Three qubits on a chain with XY exchange, and one mode with longitudinal coupling

With Pauli matrices X, Y, Z and an untruncated oscillator a, in units of a's quantum,
H = 0.25(Z₁ + Z₂ + Z₃) + 0.25(X₁X₂ + Y₁Y₂ + X₂X₃ + Y₂Y₃) + a†a + 0.6Z₂(a + a†).
Bound the ground energy E from below, by sums of squares and by constraints on the ground state's moments.

Bounds are rounded outwards (lower ones down, upper ones up). Gaps and percentages come from the printed numbers, unless stated otherwise.

H is real and commutes with Z₁Z₂Z₃ and the relabelling (3 → 1, 1 → 3). A Ritz state with up to 8 quanta gives E ≤ −1.1207249, which is S ≈ 0.164 below the uncoupled level at −0.957. Dropping the square A†A with A = 0.6Z₂ + a leaves −0.36 + 0.25(Z₁ + Z₂ + Z₃) + 0.25(X₁X₂ + Y₁Y₂ + X₂X₃ + Y₂Y₃), so E ≥ −1.3172, a gap of 1.2 S.

Any other squares A†A may be dropped too, if what remains acts on the qubits alone. Letting A combine a, a† and qubit operators of the same symmetry gives −1.1494, closing 85% of that gap. Further terms in A, the best pair first, with the runners-up in brackets:
Z₁Z₂Z₃a and Z₁Z₂Z₃a†: −1.1351, 93% closed (in their place, the pair with Z₂a would reach about −1.1374 and that with Z₁Z₃a −1.1374).

Pruned and rounded, such a certificate is H = R + Σ Qᵢⱼvᵢ†vⱼ, with Q positive semidefinite and given by its lower triangle:
v = (Z₂, i(X₁Y₂ + Y₂X₃), i(Y₁X₂ + X₂Y₃), Z₁Z₃, a, a†, Z₁Z₂Z₃a, Z₁Z₂Z₃a†),
Q = [0.248; 0.071, 0.038; −0.071, −0.037, 0.038; 0.035, 0.054, −0.054, 0.192; 0.272, 0.03, −0.03, −0.035, 0.48; 0.053, 0.03, −0.03, 0.037, 0.006, 0.028; −0.037, 0.022, −0.022, 0.249, −0.018, 0, 0.476; 0.035, 0.022, −0.022, 0.026, 0, 0.018, −0.006, 0.016].
Expanding reproduces H's terms with oscillators, here up to adjoints and relabelling:
Z₂a: 0.272 + 0.053 + 0.249 + 0.026 = 0.6
a†a: 0.48 + 0.028 + 0.476 + 0.016 = 1
iX₁Y₂a: −0.03 + 0.03 = 0
iY₁X₂a: 0.03 − 0.03 = 0
Z₁Z₃a: −0.037 + 0.035 − 0.035 + 0.037 = 0
iX₁Y₂Z₃a: 0.022 − 0.022 = 0
iY₁X₂Z₃a: −0.022 + 0.022 = 0
a²: 0.006 − 0.006 = 0
Z₁Z₂Z₃a†a: −2·0.018 + 2·0.018 = 0
What remains is R = −0.636 + 0.25(Z₁ + Z₂ + Z₃) + 0.108(X₁X₂ + Y₁Y₂ + X₂X₃ + Y₂Y₃) + 0.074(Z₁Z₂ + Z₂Z₃) − 0.076(X₁X₃ + Y₁Y₃) + 0.108(X₁X₂Z₃ + Y₁Y₂Z₃ + Z₁X₂X₃ + Z₁Y₂Y₃) − 0.106Z₁Z₂Z₃, whose lowest eigenvalue gives E ≥ −1.144. This short version closes 88% of the first gap.

Allowing every A that is linear in the oscillator is the same as minimizing ⟨H⟩ over moments of degree 2 with all ⟨A†A⟩ ≥ 0, and gives −1.1220. An eigenstate also has ⟨[H, O]⟩ = 0, which that optimum violates. Of the most violated cases, these four gain most, with shares from unrounded bounds:
[H, Z₂a] = −0.6 − Z₂a − 0.5i(X₁Y₂a − Y₁X₂a − X₂Y₃a + Y₂X₃a) has the mean 0.0080. Imposed alone, it closes 3.0% of what is left.
[H, Z₁Z₃a] = −0.6Z₁Z₂Z₃ − Z₁Z₃a + 0.5i(X₁Y₂Z₃a − Y₁X₂Z₃a − Z₁X₂Y₃a + Z₁Y₂X₃a) has the mean 0.0080. Imposed alone, it closes 3.0% of what is left.
[H, Z₁a] = −0.6Z₁Z₂ − Z₁a + 0.5i(X₁Y₂a − Y₁X₂a) has the mean −0.0040. Imposed alone, it closes 1.9% of what is left.
[H, Z₁Z₂a] = −0.6Z₁ − Z₁Z₂a + 0.5i(Z₁X₂Y₃a − Z₁Y₂X₃a) has the mean −0.0040. Imposed alone, it closes 1.9% of what is left.
A ground state has ⟨O†[H, O]⟩ ≥ 0 as well, since O cannot lower its energy. One case limits the fourth moment:
O = a²: ⟨1.2Z₂a†²a + 2a†²a²⟩ ≤ 0.

In the table O runs over the products whose commutator fits the degree, and ⟨Oᵢ†[H, Oⱼ]⟩ is a positive matrix. A row keeps the bound from a subset of its constraints if that came out higher.
constraints | moments | lower bound | gap/S | time
degree 2: squares | 67 | −1.1220 | 0.0078 | 20 ms
and [H, O] | 67 | −1.12147 | 0.0045 | 20 ms
and O†[H, O] | 67 | −1.12147 | 0.0045 | 0.3 s
degree 4: squares alone | 161 | −1.1220 | 0.0078 | 0.2 s
and O†[H, O] for O = a² | 161 | −1.1207311 | 3.8e-5 | 0.2 s
and [H, O] | 161 | −1.1207291 | 2.6e-5 | 0.2 s
and O†[H, O] | 161 | −1.1207291* | 2.6e-5 | 5 s
*Proved, but the solver was too inaccurate to tell whether these constraints give more.
Squares of degree 4 alone gain nothing, as their quartic terms cannot cancel. The solver's residuals are bounded with the ground state's ‖aᵏψ‖ ≤ 0.6ᵏ, which follows from taking those powers for O. Maximizing ⟨H⟩ under the last row's constraints gives E ≤ −1.109 with no trial state.

With ⟨H⟩ held below the Ritz bound, the sixth row encloses these moments of the equal mixture of ground states:
moment | first row's optimum (uncertified) | proved
⟨Z₁⟩ | −0.500 | [−0.5003, −0.4999]
⟨Z₂⟩ | within 1e-4 of 0 | [−0.0005, 0.0001]
⟨X₁X₂⟩ | −0.608 | [−0.6095, −0.6091]
⟨Y₁Y₂⟩ | −0.608 | [−0.6095, −0.6091]
⟨Z₂a⟩ | −0.306 | [−0.2996, −0.2994]
⟨a²⟩ | 0.184 | [0.1796, 0.1798]
⟨a†a⟩ | 0.103 | [0.0980, 0.0982]